Testing whether energies add for a quadratic-plus-cubic potential on the half-line

A particle on the half-line x > 0, with ψ(0) = 0, has H = −d²/dx² + V with V = 4x³ − x²/2 (ħ²/2m = 1). E₀ is its lowest energy. Writing ψ = xf(x) makes f a radial function in 3 dimensions, with ∇²f = f″ + 2f′/x and weight x². Let e₁ and e₂ be the corresponding energies with V replaced by V₁ = 2x³ − x²/2 and by V₂ = 2x³. Prove or refute the claim E₀ ≥ e₁ + e₂.

Bounds are rounded outwards (lower ones down, upper ones up). Percentages and bounds on e₁ + e₂ come from the rounded numbers as printed.

Adding the two Hamiltonians counts the kinetic energy twice, so the claim is not automatic. For real W(x), integrating ‖f′ + Wf‖² by parts gives H = A†A + U, with A = d/dx + W and U = V + div W − W², where div W = W′ + 2W/x (it is enough to treat f that vanish near x = 0). As A†A ≥ 0, H ≥ inf U, and a number lies under U if the difference can be written with no negative term.

For V₁. With W = ax, U = 2x³ − (a² + 1/2)x² + 3a, and inf U is largest near a = 1.56. For W = 3x/2,
  div W = 9/2 and W² = 9x²/4
  U = 2x³ − 11x²/4 + 9/2
  U − 37/10 = 2x³ − 11x²/4 + 4/5 = 2x(x − 1)² + (5/4)(x − 4/5)² ≥ 0
so e₁ ≥ 37/10 = 3.7.

For V₂. With W = ax, U = 2x³ − a²x² + 3a, and inf U is largest near a = 1.68. For W = 3x/2,
  div W = 9/2 and W² = 9x²/4
  U = 2x³ − 9x²/4 + 9/2
  U − 261/64 = 2x³ − 9x²/4 + 27/64 = (x − 3/4)²(2x + 3/4) ≥ 0
so e₂ ≥ 261/64 > 4.07.

For V. The state f = e^(−a²x²/2) has ⟨xⁿ⁺²⟩/⟨xⁿ⟩ = (n + 3)/(2a²) and ⟨x⟩ = 2/(√π·a), and kinetic energy 3a²/2. So ⟨H⟩ = 3a²/2 + 16/(√π·a³) − 3/(4a²), which has a minimum near a = 1.53, and a = 3/2 gives E₀ ≤ 27/8 + 128/(27√π) − 1/3 < 5.72.

So E₀ ≤ 5.72 < 7.77 ≤ e₁ + e₂, and the claim is false. Numerically (uncertified) e₁ ≈ 4.126, e₂ ≈ 4.553 and E₀ ≈ 5.688, so the sum is off by 53% of the zero-point energy (5.69).